Deep tunnelling of CD₃ in trans-crotonaldehyde

The CD₃ group of trans-crotonaldehyde (SMILES C/C=C/C=O), with the dihedral O–C–C–C near 180°, turns about its C–C bond. In cm⁻¹, on 2π-periodic functions,

H = −3.76 d²/dφ² + V, V = 609(1 − cos 3φ)/2 − 8(1 − cos 6φ)/2.

V was fitted to MP2/def2-TZVP energies along a relaxed scan, and F = 3.76 comes from the reduced moment of inertia; the rounded numbers define H.

The ground state, of energy E₀, has period 2π/3. The lowest level whose state gains a phase exp(2πi/3) over that angle lies higher by δ. Bound δ without subtracting two energies. All claims are about this model, not about experiment.

Bounds on E₀, δ and the integrals M and R are rounded outwards (lower ones down, upper ones up), but the tabulated q± and ψ± to the nearest. Ratios, percentages and bounds on δ come from the printed numbers.

Put θ = 3φ, let ψ be the ground state, and write M = ∫ψ² dθ and R = ∫ψ⁻² dθ over one period. Write the other state as fψ, with f(θ + 2π) = exp(2πi/3)f(θ). Then δ = min 33.84∫ψ²|f′|²/∫ψ²|f|². Over any period f changes by √3|f|, so by Cauchy–Schwarz 3|f|² ≤ R∫ψ²|f′|², and δ ≥ 101.52/(MR). Since 4·8 < 609, V rises all the way from θ = 0 to π, and ψ falls. Now try f = 1 + (exp(2πi/3) − 1)t, with t(θ) = R⁻¹∫₀^θ ψ⁻². It has |f|² = 1 − 3t(1 − t), and ψ²t ≤ θ/R up to π, so ∫ψ²|f|² ≥ M − 3π²/R and δ ≤ 101.52/(MR − 3π²).

A rough E₀ is enough. With c = cos θ, exp(1.94c) has local energy 169.1398 − 238.8504c + 135.3602c² ≥ 63.7, which is Barta's lower bound. The state cos^8(θ/2) has ⟨c⟩ = 8/9 and energy 33.84·8²/60 + 609/18 − 8·17/(9·10) ≈ 36.10 + 33.83 − 1.51. So 63.7 ≤ E₀ ≤ 68.5.

Start at the barrier top with ψ = 1, ψ′ = 0, and follow ψ″ = qψ, q = (V − E₀)/33.84, into the well. By Sturm's comparison a larger q makes ψ larger. On 8 steps of 22.5°, use q₊ = (max V − 63.7)/33.84 or q₋ = (min V − 68.5)/33.84, with values of ψ± at each step's end:

θ | V | q₋ | q₊ | ψ₋ | ψ₊
180° to 157.5° | 609.0 to 584.6 | 15.25 | 16.11 | 2.43 | 2.52
157.5° to 135° | 584.6 to 515.8 | 13.22 | 15.39 | 10.0 | 11.4
135° to 112.5° | 515.8 to 414.2 | 10.22 | 13.36 | 37.3 | 49.6
112.5° to 90° | 414.2 to 296.5 | 6.738 | 10.36 | 114 | 187
90° to 67.5° | 296.5 to 181.1 | 3.329 | 6.879 | 276 | 578
67.5° to 45° | 181.1 to 85.2 | 0.4931 | 3.471 | 505 | 1410
45° to 22.5° | 85.2 to 22.0 | −1.374 | 0.6349 | 689 | 2620
22.5° to 0° | 22.0 to 0.0 | −2.024 | −1.232 | held | 3650

The first entries are cosh(3.905π/8) and cosh(4.014π/8). ψ₋ is held constant from the step on which it would turn down, since the true ψ keeps rising. Integrating exactly, M ≤ 2∫ψ₊² ≤ 1.22×10⁷ and R ≤ 2∫ψ₋⁻² ≤ 0.515, which already proves δ ≥ 1.61×10⁻⁵ cm⁻¹. The table refines the steps, and its starred rows use 68.009 ≤ E₀ ≤ 68.01, from 11 plane waves and a Schur complement.

steps | M | R | δ | upper/lower | time
8 | [820000, 1.22×10⁷] | [0.498, 0.515] | [1.61×10⁻⁵, 0.000249] | 15 | 2 ms
20 | [1890000, 6000000] | [0.4995, 0.5052] | [3.34×10⁻⁵, 0.000108] | 3.2 | 2 ms
100 | [2860000, 4050000] | [0.5003, 0.5032] | [4.98×10⁻⁵, 7.10×10⁻⁵] | 1.43 | 7 ms
500 | [3100000, 3740000] | [0.5005, 0.5029] | [5.39×10⁻⁵, 6.55×10⁻⁵] | 1.22 | 40 ms
2500 | [3150000, 3680000] | [0.5005, 0.5029] | [5.48×10⁻⁵, 6.44×10⁻⁵] | 1.18 | 200 ms
2500* | [3204000, 3231000] | [0.502592, 0.502618] | [6.251×10⁻⁵, 6.305×10⁻⁵] | 1.0086 | 200 ms
20000* | [3215900, 3219300] | [0.5026029, 0.5026065] | [6.2742×10⁻⁵, 6.2811×10⁻⁵] | 1.0011 | 1.5 s

At 2500 steps the rough E₀ accounts for 95% of ln(upper/lower). In the end E₀ is known to 0.001 cm⁻¹ and δ to 6.9×10⁻⁸, or 0.11% of itself; subtraction would need both levels to 10 digits (uncertified, it gives 6.2775×10⁻⁵). Half a tunnelling period of the CD₃ group in trans-crotonaldehyde is about 2.7×10⁻⁷ s. Mathieu's deep-well formula 203.04·√(2/π)·s^(3/4)·exp(−4√s), with s = 609/33.84 ≈ 17.9965 and the term −8(1 − cos 6φ)/2 ignored, gives 6.05×10⁻⁵, or 0.964 times the lower bound.

Gaps and ratios use the printed bounds unless stated. Intermediate decimals and uncertified values are each rounded from full precision. The final bounds are the row with 20000 steps, and the worked staircase is the first row.